The equation of state of the t–J model on the kagome lattice

Spin-½ electrons move on an infinite two-dimensional lattice with sites A, B and C in each cell, and the operators c are projected so that no site is doubly occupied. Each cell's bonds, with the far end's cell offset in brackets, are A–B, A–C, B–C, B–A(1,0), C–A(0,1), B–C(1,−1). Each site has four bonds.

  H = Σ_bonds [−t T_ij + J(S_i·S_j − (1/4) n_i n_j)],

with T_ij = Σ_σ (c†_iσ c_jσ + h.c.), n_i = n_i↑ + n_i↓ and S_i the spin at i. Here t = −1 and J = 0.4. Let e(n) be the ground-state energy per site at n electrons per site. What do bounds on it prove about the chemical potential, the charge gap at n = 2/3 and phase separation?

Bounds are rounded outwards (lower ones down, upper ones up), the lines' intercepts down and trial values Φ up. Percentages come from the printed numbers.

Lower bounds come from Anderson's argument. In a symmetry-averaged state equivalent terms have equal means, so one cell of H − μ Σ n_i has the same mean as any cluster operator h with the same total coefficient for each type of term. That mean is at least the lowest level of h over all particle numbers. All sites are equivalent. The coefficients are optimized on the sites A01 B01 C01 C10 A11, and then on A01 B01 C01 A02 B02 C10 A11 B11 C11 A12, there with T_ij and S_i·S_j allowed on further pairs, in 14 s a point. Sites are named by position, so B10 is site B of cell (1,0). Upper bounds are from mean-field states or strips in matrix-product states of bond dimension up to 64. The gap between the two is given relative to the energy that the upper bound gains over uncorrelated sites, filled at random.

At n = 2/3, with sites numbered from 1 as listed, the coefficients on five sites, at μ = 0.34, round to
  h = 5.01(T_12 + T_23 + T_24 + T_25)/4 + 0.99(T_13 + T_45)/2 + 1.49(S_1·S_2 + S_2·S_3 + S_2·S_4 + S_2·S_5)/4 + 0.91(S_1·S_3 + S_4·S_5)/2 + 1.01(n_1 n_2 + n_2 n_3 + n_2 n_4 + n_2 n_5)/4 − 1.61(n_1 n_3 + n_4 n_5)/2 + 1.37(n_1 + n_3 + n_4 + n_5)/4 − 2.39 n_2.
With 0, 1, 2, … electrons the lowest levels are about 0.00, −3.756, −3.744, −3.751, −3.753, −2.30. The proved minimum gives e ≥ [−3.7561 + 0.34 × 2]/3 ≥ −1.026. A separate certificate, not shown, has less rounded coefficients, and its own minimum over all particle numbers gives −1.024.

The table's other lower bounds, including all those on 10 sites, come from separate certificates that are not shown. Unless stated otherwise, what follows uses the better lower bound in each row. Each certificate holds at every density, as a line of slope μ below e(n).
n | lower bound, 5 sites | lower bound, 10 sites | upper bound | uncorrelated sites | gap | the better bound's line
1/6 | −0.334 | −0.334 | −0.333 | −0.006 | 0.31% | −0.001 − 2n
1/3 | −0.667 | −0.667 | −0.666 | −0.022 | 0.16% | −0.001 − 2n
1/2 | −1.001 | −0.934 | −0.864 | −0.050 | 8.6% | −0.473 − 0.922n
2/3 | −1.024 | −0.979 | −0.858 | −0.089 | 16% | −1.255 + 0.414n
5/6 | −0.852 | −0.785 | −0.679 | −0.139 | 20% | −2.434 + 1.978n
Exactly, e(0) = 0.

Since e is convex, its slopes on either side of n lie between those of any chords to a lower and a higher density. The best chords give:
  n = 1/6: μ ≥ (−0.334 − 0)/(1/6) ≥ −2.01 and μ ≤ (−0.666 + 0.334)/(1/6) ≤ −1.99
  n = 1/3: μ ≥ (−0.667 − 0)/(1/3) ≥ −2.01 and μ ≤ (−0.864 + 0.667)/(1/6) ≤ −1.18
  n = 1/2: μ ≥ (−0.934 + 0.666)/(1/6) ≥ −1.61 and μ ≤ (−0.858 + 0.934)/(1/6) ≤ 0.46
  n = 2/3: μ ≥ (−0.979 + 0.864)/(1/6) ≥ −0.69 and μ ≤ (−0.679 + 0.979)/(1/6) ≤ 1.80
  n = 5/6: μ ≥ (−0.785 + 0.858)/(1/6) ≥ 0.43
The charge gap at n = 2/3, the jump of the slope, is at most 1.80 + 0.69 = 2.49. Chords cannot show that it is positive.

If two densities coexist, e is linear between them. That rules out these pairs, and any that enclose them:
  1/6 and 1/2: mixed with weights 1/2 and 1/2, they have energy at least −0.634, but e(1/3) ≤ −0.666;
  1/3 and 2/3: mixed with weights 1/2 and 1/2, they have energy at least −0.823, but e(1/2) ≤ −0.864.

At a given μ the density minimizes e − μn. A line a + sn and a trial value Φ of e − μn then require a + (s − μ)n ≤ Φ.
  At μ = −1.2 the state with n = 1/3 reaches −0.266, so n ≥ (−0.266 + 0.001)/(−2 + 1.2) ≥ 0.33 and n ≤ (−0.266 + 1.255)/(0.414 + 1.2) ≤ 0.62.
  At μ = −0.4 the state with n = 1/2 reaches −0.664, so n ≥ (−0.664 + 0.001)/(−2 + 0.4) ≥ 0.41 and n ≤ (−0.664 + 1.255)/(0.414 + 0.4) ≤ 0.73.
  At μ = 0.4 the state with n = 2/3 reaches −1.124, so n ≥ (−1.124 + 0.473)/(−0.922 − 0.4) ≥ 0.49 and n ≤ (−1.124 + 2.434)/(1.978 − 0.4) ≤ 0.84.
  At μ = 1.2 the state with n = 5/6 reaches −1.679, so n ≥ (−1.679 + 0.473)/(−0.922 − 1.2) ≥ 0.56 and n ≤ (−1.679 + 2.434)/(1.978 − 1.2) ≤ 0.98.